Forces and potentials from energy bounds for ¹A₁, ³A₁ and ³B₂ in HeH₃³⁺ (75° rhombus, R = 1.5 bohr)

Two electrons move in the continuum around fixed nuclei: H(1), He, H(2) and H(3) go round a rhombus of side R, whose angle at H(1) is 75°, where R = 1.5. In atomic units Ĥ = h₁ + h₂ + 1/r₁₂, with h = −∇²/2 − 1/r_H(1) − 2/r_He − 1/r_H(2) − 1/r_H(3). Energies omit the nuclear repulsion, 2·1/1.5 + 2·2/1.5 + 2/1.826 + 1/2.38 ≈ 5.515. The point group is C2v, with H(1) at (0, 1.19, −0.18), He at (0, 0, 0.73), H(2) at (0, −1.19, −0.18) and H(3) at (0, 0, −1.10). In each of the sectors ¹A₁ (totally symmetric), ³A₁ and ³B₂ (transforming like y), the levels are E₀ ≤ E₁ ≤ …, with each multiplet counted once. What does an enclosure of E₀ prove about the exact state?

Bounds are rounded outwards (lower ones and ρ down, upper ones up), and the factor 2λ + 2c − s is rounded up. Relative widths come from the printed numbers.

Certified lower bounds on the levels of h include −3.976 (1a₁), −2.722 (2a₁), −2.489 (1b₂), −1.740 (3a₁), −1.570 (4a₁) and −1.395 (2b₂). Their sums bound the levels of Ĥ, as the repulsion is positive. Bazley's projection, 1/r₁₂ ≥ (Q r₁₂ Q)⁻¹ with Q spanned by the pairs of 40 orbitals, restores part of it:

sector | some low configurations without repulsion | Bazley's E₀ ≥ | Bazley's E₁ ≥
¹A₁ | (1a₁)² −7.952, 1a₁ 2a₁ −6.698, 1a₁ 3a₁ −5.716 | −6.964 | −5.891
³A₁ | 1a₁ 2a₁ −6.698, 1a₁ 3a₁ −5.716, 1a₁ 4a₁ −5.546 | −6.122 | −5.220
³B₂ | 1a₁ 1b₂ −6.465, 1a₁ 2b₂ −5.371, 2a₁ 1b₂ −5.211 | −5.886 | −4.915

A normalized ψ of K correlated Gaussians has λ = ⟨Ĥ⟩ and r = (Ĥ − λ)ψ. Even with half its kinetic energy, h is certified to stay above −6.3. So with T the electrons' kinetic energy and any s > 0, Ĥ + c ≥ (T + s)/2 for c = 12.6 + s/2. Given ρ ≤ E₁ and μ ≥ ⟨r|(Ĥ + c)⁻¹|r⟩, the weighted Temple inequality bounds λ − E₀ by ε = μ(ρ + c)/(ρ − λ). Where Bazley's bound on E₀ is closer, ε is the distance to that. The part χ of ψ orthogonal to the exact state lies above ρ and has ⟨χ|Ĥ − E₀|χ⟩ ≤ ε, so ‖χ‖² ≤ b = ε/(ρ − λ) and ⟨χ|T|χ⟩ ≤ τ = 2ε + (2λ + 2c − s)b. By hydrogen's inequality ⟨χ|1/r|χ⟩ ≤ ‖χ‖‖∇χ‖, its 1/r₁₂ is at most √(bτ), and its Σ1/r over both electrons twice that. For an operator A ≥ 0, √⟨A⟩ obeys the triangle inequality, so the exact mean lies between the two values (√⟨ψ|A|ψ⟩ ± √⟨χ|A|χ⟩)², once the larger is divided by 1 − b. Each step is rounded outwards, with μ covering the rounding of λ, and each ± has one more unit in its last digit for the rounding of the root before it.

¹A₁ has ρ = −5.891, s = 2 and c = 13.6. Some smaller bases give:

K | λ | μ | ε | b | τ | √(T in ψ) ± √τ | exact T
32 | −6.9149 | 0.00263 | 0.0199 | 0.0195 | 0.262 | 1.706 ± 0.513 | [1.4, 5.1]
64 | −6.91590 | 0.000356 | 0.00268 | 0.00262 | 0.0352 | 1.706 ± 0.189 | [2.3, 3.7]
128 | −6.916020 | 3.57×10⁻⁵ | 0.000269 | 0.000263 | 0.00353 | 1.7059 ± 0.0596 | [2.71, 3.12]

At K = 256 (42 s), λ = −6.9160310 and μ = 4.89×10⁻⁶. Rounding up, ε = 0.0000368, b = 0.0000368/1.0250310 = 3.60×10⁻⁵, τ = 2·0.0000368 + 11.37·3.60×10⁻⁵ = 0.000483 and √(bτ) = 0.000132.

A | mean in ψ | its root ± √(bound in χ) | exact mean | relative width
T | 2.91021 | 1.7059 ± 0.0221 | [2.83, 2.99] | 5.5%
1/r₁₂ | 0.90532 | 0.9515 ± 0.0116 | [0.883, 0.928] | 5.0%
Σ1/r_H(1) | 1.51178 | 1.2295 ± 0.0164 | [1.471, 1.553] | 5.4%
Σ1/r_He | 3.15116 | 1.7752 ± 0.0164 | [3.09, 3.21] | 3.8%
Σ1/r_H(3) | 1.40568 | 1.1856 ± 0.0164 | [1.367, 1.445] | 5.5%

³A₁ has ρ = −5.22, s = 2 and c = 13.6. Some smaller bases give:

K | λ | μ | ε | b | τ | √(T in ψ) ± √τ | exact T
32 | −6.1110 | 0.00294 | 0.0110 | 0.0124 | 0.183 | 1.841 ± 0.429 | [1.9, 5.3]
64 | −6.11209 | 0.000447 | 0.00420 | 0.00471 | 0.0696 | 1.841 ± 0.265 | [2.4, 4.5]
128 | −6.112251 | 5.21×10⁻⁵ | 0.000490 | 0.000550 | 0.00812 | 1.8409 ± 0.0903 | [3.06, 3.74]

At K = 256 (43 s), λ = −6.1122687 and μ = 6.36×10⁻⁶. Rounding up, ε = 0.0000598, b = 0.0000598/0.8922687 = 6.71×10⁻⁵, τ = 2·0.0000598 + 12.98·6.71×10⁻⁵ = 0.000991 and √(bτ) = 0.000258.

A | mean in ψ | its root ± √(bound in χ) | exact mean | relative width
T | 3.38891 | 1.8409 ± 0.0316 | [3.27, 3.51] | 7.1%
1/r₁₂ | 0.56191 | 0.7496 ± 0.0162 | [0.537, 0.587] | 8.9%
Σ1/r_H(1) | 1.42956 | 1.1956 ± 0.0229 | [1.37, 1.49] | 8.4%
Σ1/r_He | 2.71528 | 1.6478 ± 0.0229 | [2.64, 2.80] | 5.9%
Σ1/r_H(3) | 1.77343 | 1.3317 ± 0.0229 | [1.71, 1.84] | 7.3%

³B₂ has ρ = −4.915, s = 2 and c = 13.6. Some smaller bases give:

K | λ | μ | ε | b | τ | √(T in ψ) ± √τ | exact T
32 | −5.8768 | 0.00222 | 0.0092 | 0.00957 | 0.148 | 1.740 ± 0.386 | [1.8, 4.6]
64 | −5.87766 | 0.000322 | 0.00291 | 0.00303 | 0.0466 | 1.740 ± 0.217 | [2.3, 3.9]
128 | −5.877769 | 3.82×10⁻⁵ | 0.000345 | 0.000359 | 0.00552 | 1.7404 ± 0.0744 | [2.77, 3.30]

At K = 256 (48 s), λ = −5.8777825 and μ = 5.46×10⁻⁶. Rounding up, ε = 0.0000493, b = 0.0000493/0.9627825 = 5.13×10⁻⁵, τ = 2·0.0000493 + 13.45·5.13×10⁻⁵ = 0.000789 and √(bτ) = 0.000202.

A | mean in ψ | its root ± √(bound in χ) | exact mean | relative width
T | 3.02898 | 1.7404 ± 0.0282 | [2.93, 3.13] | 6.6%
1/r₁₂ | 0.56185 | 0.7496 ± 0.0144 | [0.540, 0.584] | 7.8%
Σ1/r_H(1) | 1.66312 | 1.2896 ± 0.0202 | [1.61, 1.72] | 6.6%
Σ1/r_He | 2.44160 | 1.5626 ± 0.0202 | [2.37, 2.51] | 5.7%
Σ1/r_H(3) | 1.25917 | 1.1221 ± 0.0202 | [1.214, 1.305] | 7.2%

The total energy E is E₀ ∈ [λ − ε, λ] plus the centres' own [5.5152, 5.5153]. The virial theorem gives the force on a uniform stretch, −R dE/dR = E + ⟨T⟩:

state | E | E + ⟨T⟩ | dE/dR | the frame tends to
¹A₁ | [−1.4009, −1.4007] | [1.4291, 1.5893] | [−1.06, −0.95] | expand
³A₁ | [−0.5972, −0.5969] | [2.6728, 2.9131] | [−1.95, −1.78] | expand
³B₂ | [−0.3627, −0.3624] | [2.5673, 2.7676] | [−1.85, −1.71] | expand

The exact means are ordered (with overlapping ones in braces) as follows.
T: {¹A₁, ³B₂} < ³A₁
1/r₁₂: {³A₁, ³B₂} < ¹A₁
Σ1/r_H(1): {³A₁, ¹A₁} < ³B₂
Σ1/r_He: ³B₂ < ³A₁ < ¹A₁
Σ1/r_H(3): ³B₂ < ¹A₁ < ³A₁